Classical spins with Kitaev and pseudo-dipolar terms on the kagome lattice, with J₁, K₁, J₂ and P₂

The infinite kagome lattice consists of the integer points (x, y) with x and y not both even, with metric R² = x² + xy + y². Each site has a classical unit vector S in three dimensions, and each pair of class 1 has the energy J₁ S·S′ + K₁ S_γS′_γ and each pair of class 2 has the energy J₂ S·S′ + P₂(n·S)(n·S′). For the separation (x, y) from S to S′, n is the shortest integer vector along (x + y, −x, −y), and γ is the axis on which n vanishes.

class | R² | example | pairs per site
1 | 1 | (1,0) to (0,1) | 2
2 | 3 | (−1,0) to (0,1) | 2

Bound the ground-state energy per site, E₀, for (J₁, K₁, J₂, P₂) = (6, 6, 1, −1), (2, −4, −1, 1), (−6, 5, −2, 1) and (4, −3, 1, −2).

Decimal bounds are rounded outwards (lower ones down, upper ones up). Gaps come from the printed bounds.

The Luttinger–Tisza method relaxes |S| = 1 on every site to ⟨|S|²⟩ = 1 on average. The energy is then a quadratic form in Fourier modes, so E₀ ≥ min λ(k), where λ is the lowest eigenvalue of Λ = ½ Σ M e^(ik·r), summed over the separations r from one sublattice to another, with M the matrix of a bond S·MS′. Here k·r = ux + vy, and the sublattices are those of (0,1), (1,0) and (1,1). The nonzero upper entries are
Λ(1x,2x) = J₁ cos(u−v) + K₁ cos(u−v) + J₂ cos(u+v) + 4P₂ cos(u+v)
Λ(1x,2y) = Λ(1x,2z) = Λ(1y,2x) = Λ(1z,2x) = −2P₂ cos(u+v)
Λ(1x,3x) = Λ(1y,3y) = J₁ cos u + J₂ cos(u−2v) + P₂ cos(u−2v)
Λ(1x,3y) = Λ(1y,3x) = P₂ cos(u−2v)
Λ(1x,3z) = Λ(1y,3z) = Λ(1z,3x) = Λ(1z,3y) = −2P₂ cos(u−2v)
Λ(1y,2y) = Λ(1z,2z) = J₁ cos(u−v) + J₂ cos(u+v) + P₂ cos(u+v)
Λ(1y,2z) = Λ(1z,2y) = P₂ cos(u+v)
Λ(1z,3z) = J₁ cos u + K₁ cos u + J₂ cos(u−2v) + 4P₂ cos(u−2v)
Λ(2x,3x) = Λ(2z,3z) = J₁ cos v + J₂ cos(2u−v) + P₂ cos(2u−v)
Λ(2x,3y) = Λ(2y,3x) = Λ(2y,3z) = Λ(2z,3y) = −2P₂ cos(2u−v)
Λ(2x,3z) = Λ(2z,3x) = P₂ cos(2u−v)
Λ(2y,3y) = J₁ cos v + K₁ cos v + J₂ cos(2u−v) + 4P₂ cos(2u−v)

Symmetric points of the zone, with some exact eigenvalues, are:
k₁ = (0°, 0°): −J₁ − K₁ − J₂ − 9P₂, and eight more
k₂ = (90°, 0°): J₁ − J₂, 0 (×3), J₂ − J₁, and four more
k₃ = (−60°, 60°): (J₁ + K₁ − 2J₂ − 18P₂)/2, and eight more

For (6, 6, 1, −1), the largest singular value of M is 12 in class 1 and 5 in class 2, so term by term E₀ ≥ −2·12 − 2·5 = −34.
In floating point, λ = −11.9764, −15.8990, −12.9716 at the symmetric points. The least found is −15.8990, at k₂. A grid of N steps along each reciprocal period misses at most B(2π/N)²/8, where B sums bounds on Λ's second derivatives in those phases. With B = 37/2, the grids N = 8, 64, 8192 (refined only where needed, in interval arithmetic) each have the least λ = −15.89898, and so prove E₀ ≥ −17.4, −15.922, −15.8990, in 0.3 s. The eigenvector at (90°, 0°) would need |S|² = (0, 3/2, 3/2) on the sublattices.
Noncoplanar spins, optimized in the 12-site cell with periods (4,0), (0,4) (directions not listed), have energies per site, coupling by coupling, of (−5.8402, −5.8049, 0.9734, −4.6794) and E ≤ −15.3511. So −15.8990 ≤ E₀ ≤ −15.3511. Relative to the size of the upper bound, the gaps were 121% (terms) and 3.6% (Luttinger–Tisza).

For (2, −4, −1, 1), the largest singular value of M is 2 in class 1 and 5 in class 2, so term by term E₀ ≥ −2·2 − 2·5 = −14.
Here λ = −6, −6.1231, −9 at the symmetric points. The least found is −9, at k₃. With B = 33/2, the grids N = 8, 64, 8192 have the least λ = −8.6052, −8.9937, −9.0000, and so prove E₀ ≥ −9.88, −9.014, −9.0001, in 0.1 s.
Coplanar spins with periods (2,2), (−2,4), pointing along [1,−1,0] at (1,0), (1,2); [−1,0,1] at (0,1), (2,1); [0,−1,1] at (1,1); [−1,1,0] at (3,0); [1,0,−1] at (0,3); [0,1,−1] at (3,1), (1,3), have energies (2/3, −4/3, 1, −9) and E = −26/3. So −9.0001 ≤ E₀ ≤ −26/3. The gaps were 62% (terms) and 3.8% (Luttinger–Tisza).

For (−6, 5, −2, 1), the largest singular value of M is 6 in class 1 and 4 in class 2, so term by term E₀ ≥ −2·6 − 2·4 = −20.
Here λ = −12.8841, −7.7016, −15/2 at the symmetric points. The least found is −12.8841, at k₁. With B = 17, the grids N = 8, 64, 8192 each have the least λ = −12.8840987, and so prove E₀ ≥ −14.2, −12.905, −12.8841.
Noncoplanar spins with periods (2,0), (0,2), pointing along [43,43,52] at (1,0); [43,52,43] at (0,1); [52,43,43] at (1,1), have energies (−11.848172, 2.888160, −3.949391, 0.025305) and E ≤ −12.8840. So −12.8841 ≤ E₀ ≤ −12.8840. The gaps were 55% (terms) and 0.00078% (Luttinger–Tisza, all from the grid and rounding).

For (4, −3, 1, −2), the largest singular value of M is 4 in class 1 and 11 in class 2, so term by term E₀ ≥ −2·4 − 2·11 = −30.
Here λ = −12.0995, −13.1789, −14.4807 at the symmetric points. The least found is −14.4831, at k = (59.3°, −59.3°). With B = 71/2, the grids N = 8, 64, 8192 have the least λ = −14.2172, −14.4829, −14.48306, and so prove E₀ ≥ −17.0, −14.526, −14.4831, in 0.3 s. The eigenvector there would need |S|² = (1.24, 1.24, 0.52) on the sublattices.
Noncoplanar spins, optimized in the 9-site cell with periods (2,2), (−2,4) (directions not listed), have energies (−3.72994, 0.91295, 1.65839, −13.11718) and E ≤ −14.2757. So −14.4831 ≤ E₀ ≤ −14.2757. The gaps were 110% (terms) and 1.5% (Luttinger–Tisza).